Building a superpotential for a sum of two powers, one function at a time

In the continuum in three dimensions, H = −∇² + V(r) (ħ = 1, mass ½), with V(r) = r² + 15√r. Bound the lowest level E with ℓ = 0 and with ℓ = 1 by factorizing H. Errors are relative to the kinetic energy.

Bounds are rounded outwards (lower ones down, upper ones up). Errors come from the printed numbers, unless stated otherwise.

For ℓ = 0 and any φ(r), let A = d/dr − 1/r + φ. On reduced radial functions H = A†A + L, where L = V + φ′ + 2φ/r − φ², so E ≥ inf L (Barta), as A†A ≥ 0. If the solution of Au = 0 has a finite norm and energy, it gives the upper bound ⟨L⟩. Maximizing inf L is a convex problem. Of 34 candidate terms, each step adds the one that does best and can be rounded and proved in interval arithmetic, with near ties going to the shorter formula. A few of the others, picked by rank, are compared with it, using unrounded and uncertified optima. The tables give each step's bounds, L at a few radii, and the time to round and prove the lower bound. Errors are measured from the middle of the node count's interval.

1. Alone, √r leaves an error of 13%. Using √(0.2 + r) instead would make it 1.7 times as large, and using r e^(−r) instead would make it 2.2 times as large. With φ = 2.3√r, L = 5.75/√r + 15√r − 5.29r + r² ≥ 16.2, tightest at r ≈ 0.67. Here u = r exp(−23r^(3/2)/15).
2. Adding r/√(4 + r²) removes 85% of the error. That gain would be 93% as large with r/(4 + r²), under 1% with e^(−r) and under 1% with 1/r. With φ = 1.4√r + 2.16r/√(4 + r²), L = 3.5/√r + 15√r − 1.96r + r² + 6.48/√(4 + r²) − 6.048r^(3/2)/√(4 + r²) − 4.6656r²/(4 + r²) − 2.16r²/(4 + r²)^(3/2) ≥ 16.594, tightest at r ≈ 0.46 and 1.1. Here u = r exp(−14r^(3/2)/15 − 2.16√(4 + r²)).
3. Adding r/(0.25 + r²) removes 75% of the error. That gain would be 72% as large with r e^(−2r), under 1% with e^(−r) and under 1% with 1/r. With φ = 0.53√r + 3.684r/√(4 + r²) + 0.217r/(0.25 + r²), φ′ = 0.265/√r + 14.736/(4 + r²)^(3/2) − 0.868(1 + 2r)(2r − 1)/(1 + 4r²)² and L ≥ 16.648, tightest at r ≈ 0.49 and 1.1.

A validated node count gives 16.665706 < E < 16.665707, with a kinetic energy near 3.70.
step | lower | error | upper | error | L(0.1) | L(0.38) | L(0.68) | L(1.1) | L(2) | time
1 | 16.2 | 13% | 16.688 | 0.60% | 22.41 | 16.71 | 16.21 | 16.61 | 18.70 | 10 ms
2 | 16.594 | 1.9% | 16.6671 | 0.038% | 18.752 | 16.612 | 16.616 | 16.602 | 17.296 | 40 ms
3 | 16.648 | 0.48% | 16.66610 | 0.011% | 16.708 | 16.657 | 16.659 | 16.648 | 17.515 | 90 ms

Refitting without one term multiplies the final unrounded error by 46 (√r), 8.3 (r/√(4 + r²)) and 3.9 (r/(0.25 + r²)). At step 3 the dual optimum (uncertified), the lowest-energy distribution that these terms can't rule out, puts probabilities 0.05, 0.58 and 0.37 at r ≈ 0.147, 0.499 and 1.13. Its ⟨r⟩ ≈ 0.715 and ⟨V⟩ ≈ 13.0 compare with the true 0.715 and 13.0.

For ℓ = 1, L = V + φ′ + 4φ/r − φ².

1. Alone, √r leaves an error of 8.3%. Using √(0.2 + r) instead would make it 1.4 times as large, and using r^(1/4) instead would make it 2.3 times as large. With φ = 2.2√r, L = 9.9/√r + 15√r − 4.84r + r² ≥ 21.05, tightest at r ≈ 1.1. Here u = r² exp(−22r^(3/2)/15).
2. Adding r/√(0.04 + r²) removes 93% of the error. That gain would be 99.7% as large with r/(25 + r²). With φ = 3√r − 0.886r/√(0.04 + r²), L = 13.5/√r + 15√r − 9r + r² − 4.43/√(0.04 + r²) + 5.316r^(3/2)/√(0.04 + r²) − 0.784996r²/(0.04 + r²) + 0.886r²/(0.04 + r²)^(3/2) ≥ 21.442, tightest at r ≈ 1.2. Here u = r² exp(0.886√(0.04 + r²) − 2r^(3/2)).
3. Adding r e^(−0.25r²) removes 81% of the error. That gain would be 93% as large with r/(4 + r²). With φ = 3.14√r − 0.919r/√(0.04 + r²) − 0.1328r e^(−0.25r²), φ′ = 1.57/√r − 4.595/(1 + 25r²)^(3/2) + 0.0664(r² − 2)e^(−0.25r²) and L ≥ 21.4651, tightest at r ≈ 0.60 and 1.7.

A validated node count gives 21.4706135 < E < 21.4706136, with a kinetic energy near 5.04.
step | lower | error | upper | error | L(0.3) | L(0.68) | L(1) | L(1.4) | L(2) | time
1 | 21.05 | 8.3% | 21.496 | 0.50% | 24.93 | 21.55 | 21.06 | 21.30 | 22.53 | 7 ms
2 | 21.442 | 0.57% | 21.47101 | 0.0079% | 21.547 | 21.466 | 21.449 | 21.457 | 21.695 | 50 ms
3 | 21.4651 | 0.11% | 21.470680 | 0.0013% | 21.641 | 21.4654 | 21.4653 | 21.4660 | 21.4702 | 60 ms

At step 3 the dual optimum (uncertified), the lowest-energy distribution that these terms can't rule out, puts probabilities 0.284, 0.489 and 0.227 at r ≈ 0.584, 1.06 and 1.63. Its ⟨r⟩ ≈ 1.05 and ⟨V⟩ ≈ 16.4 compare with the true 1.06 and 16.4.

These factorizations alone put the excitation energy between 4.799 and 4.823.